Consistent marginals for the spin-(1, ½) Heisenberg sawtooth chain

Each cell n ∈ ℤ has spins aₙ and bₙ of lengths 1 and ½ (ħ = 1), and

H = Σₙ [aₙ·bₙ + bₙ·aₙ₊₁ + aₙ·aₙ₊₁].

Bound the ground-state energy per cell, e, by requiring a cluster's density matrix to look translation invariant.

Gaps and percentages come from the printed, rounded numbers, unless stated otherwise.

On the consecutive sites a₁, b₁, a₂, b₂, a₃, b₃, a₄ (written a₁…a₄), sharing each term equally among its copies gives

K = (1/3) (a₁·b₁ + a₂·b₂ + a₃·b₃ + b₁·a₂ + b₂·a₃ + b₃·a₄ + a₁·a₂ + a₂·a₃ + a₃·a₄),

whose translates add up to H. The lowest sectors of K begin at −1.8604 for total spin ½ (30 multiplets), −1.672 for 3/2 (42) and −1.301 for 5/2 (34). So e ≥ −1.861 (bounds are verified and rounded outwards). Averaged over translations, the true state has the same reduced density matrix (marginal) on a₁…a₃ and a₂…a₄, and minimizing ⟨K⟩ under that condition raises the bound to −1.723. To see what matters, each row below requires one more operator to have the same mean on all its copies in the cluster. Each was picked for its gain and simplicity, from up to 13 tried at that step.

operator | copies' means in the previous optimal density matrix | e ≥ | part of the full gain so far | lost if only this row is dropped (from unrounded values)
aₙ·bₙ | −1.00, −0.18, 0.30 | −1.772 | 64% | 6%
{aₙ·aₙ₊₁, aₙ₊₁·bₙ} (anticommutator) | 0.86, 0.69, 1.72 | −1.755 | 77% | 1%
aₙ·aₙ₊₁ | −1.28, −0.90, −1.30 | −1.743 | 86% | 6%
bₙ·aₙ₊₁ | −0.243, −0.185, −0.243 | −1.738 | 89% | 1%
{bₙ·aₙ₊₂, aₙ₊₂·bₙ₊₁} (anticommutator) | −0.11, −0.23 | −1.737 | 90% | 2%
(bₙ·bₙ₊₁)(aₙ₊₁·aₙ₊₂) | 0.13, −0.004 | −1.736 | 91% | 1%
(aₙ·aₙ₊₁)² | 1.895, 1.964, 1.938 | −1.735 | 91% | 0.7%

The multipliers of these conditions add terms that cancel between translates. Rounded, they give the certificate

K′ = 0.21 a₁·b₁ + 0.46 a₂·b₂ + 0.33 a₃·b₃ + 0.22 b₁·a₂ + 0.43 b₂·a₃ + 0.35 b₃·a₄ + 0.18 a₁·a₂ + 0.47 a₂·a₃ + 0.35 a₃·a₄ − 0.02 {a₁·a₂, a₂·b₁} − 0.03 {a₂·a₃, a₃·b₂} + 0.05 {a₃·a₄, a₄·b₃} + 0.03 {b₁·a₃, a₃·b₂} − 0.03 {b₂·a₄, a₄·b₃} + 0.02 (b₁·b₂)(a₂·a₃) − 0.02 (b₂·b₃)(a₃·a₄) − 0.03 (a₁·a₂)² + 0.02 (a₂·a₃)² + 0.01 (a₃·a₄)².

The lowest sectors of K′ begin at −1.742 for total spin ½, −1.700 for 3/2 and −1.475 for 5/2. So e ≥ −1.742. The last row's −1.735 uses the multipliers before rounding, and the full −1.723 uses all the conditions, in separate certificates.

Matrix-product states of bond dimension χ give e ≤ −1.506 (χ = 2), −1.616 (χ = 4), −1.648 (χ = 8), −1.655 (χ = 16) and −1.659 (χ = 32). The best product state found has −1.125, so the correlation energy is about 0.534. The table's three lower bounds impose no condition, equal means for the terms of H, and equal marginals. The gap from the third to −1.659 is given relative to the correlation energy.

best cluster tried of each length | states | no condition | terms of H | marginals | gap | time
a₁b₁a₂ | 18 | −2 | −2 | −2 | 64% | 0.4 s
a₁…b₂ | 36 | −2.426 | −2 | −2 | 64% | 0.05 s
a₁…a₃ | 108 | −2 | −1.762 | −1.762 | 19% | 0.09 s
a₁…b₃ | 216 | −2.117 | −1.762 | −1.749 | 17% | 0.1 s
a₁…a₄ | 648 | −1.861 | −1.739 | −1.723 | 12% | 0.2 s
a₁…b₄ | 1296 | −1.985 | −1.739 | −1.723 | 12% | 0.4 s
a₁…a₅ | 3888 | −1.827 | −1.711 | −1.688 | 5.4% | 6 s

Hence −1.688 ≤ e ≤ −1.659. The lower bound comes from the marginals on a₁…a₅, by a separate certificate that is not printed. On a₁…a₅, operators outside H close 44% of the gap left at −1.711.

uncertified mean | optimum on 7 spins | on 9 | trial state
aₙ·bₙ | −0.275 | −0.297 | −0.296
bₙ·aₙ₊₁ | −0.275 | −0.297 | −0.296
aₙ·aₙ₊₁ | −1.172 | −1.093 | −1.068
{aₙ·aₙ₊₁, aₙ₊₁·bₙ} | 0.309 | 0.289 | 0.278
{bₙ·aₙ₊₂, aₙ₊₂·bₙ₊₁} | −0.202 | −0.224 | −0.214
(bₙ·bₙ₊₁)(aₙ₊₁·aₙ₊₂) | 0.142 | 0.150 | 0.192
(aₙ·aₙ₊₁)² | 2.051 | 1.937 | 1.897

The optimum has entropy 2.52 bits on a₁…a₄ but 3.53 on a₁…a₃, a drop that no translation-invariant state can have. On a₁…a₅ the drop is 0.53 bits.